Temple and Schur bounds for Ni₃ as a triangle

All 3 sites are Ni²⁺ (s = 1). H = Σ J Sᵢ·Sⱼ over 3 bonds (model values, cm⁻¹):
J = 16 on 2–3
J = 12 on 1–3
J = 10 on 1–2
Bound E(S), the lowest energy of total spin S, and find the ground state's spin.

Bounds are rounded outwards (lower ones down, upper ones up), and the squared elements w and the terms of Schur's sum are rounded up. Errors and differences come from the printed numbers.

With S(…) summing spins, H is H₀ = 16 S₂·S₃ + 10 S₁·S(2,3) plus V = 2 S₁·S₃. If S(2,3) has spin a, H₀ has Kambe's levels ε = 3 a(a+1) + 5 S(S+1) − 42. Also 2 S₁·S₃ ≥ −2×1×(1 + 1) = −4.

By Weyl, a sector's nth level is at least its nth ε − 4; ρ is this bound for n = 2. Its first Kambe state has ⟨H⟩ = η ≥ E, where each bond of V adds J × projection factors × the dot product of the groups it joins. V's squared elements w to other states follow from 6j symbols, and only nonzero ones are listed. Temple gives E ≥ η − Σw/(ρ − η) if η < ρ. The Schur complement gives E ≥ L if L < ρ and Σ w/(ε − 4 − L) ≤ η − L.

S = 1, 3 multiplets: a = 0 at ε = −32, 1 at −26, 2 at −14.
  η = −32 + 0 = −32, and ρ = −30.
  To a = 1 at −26: w = 2²×4/3 < 5.334
  Temple: E ≥ −32 − 5.334/2 ≥ −34.667.
  Schur: L = −33.517 works, as 5.334/3.517 ≤ 1.5167 ≤ 1.517.

S = 0, 1 multiplet: a = 1 at ε = −36.
  η = −36 + 2×(1/2)×(−2) = −38, which is E.

Diagonalization certifies −32.91752 ≤ E(1) ≤ −32.91751. Errors from that upper end, relative to η − E ≈ −32 + 32.91751 = 0.91751, with Schur and Ritz keeping the lowest Kambe states exactly:
  Weyl: ≥ −36 (336%)
  Temple: ≥ −34.667 (191%)
  1 state: ≥ −33.517 (65%), ≤ −32 (100%)
  2 states: ≥ −32.91848 (0.11%), ≤ −32.903 (1.6%)
Second-order perturbation theory, −32 − 5.334/6 ≈ −32.889, is too high by 3.1% of η − E.

For other spins Weyl gives E(2) ≥ −10 from a = 1, E(3) ≥ 32 from a = 2. So S = 0 is lowest, by between −32.91752 + 38 = 5.08248 and −32.91751 + 38 = 5.08249 cm⁻¹.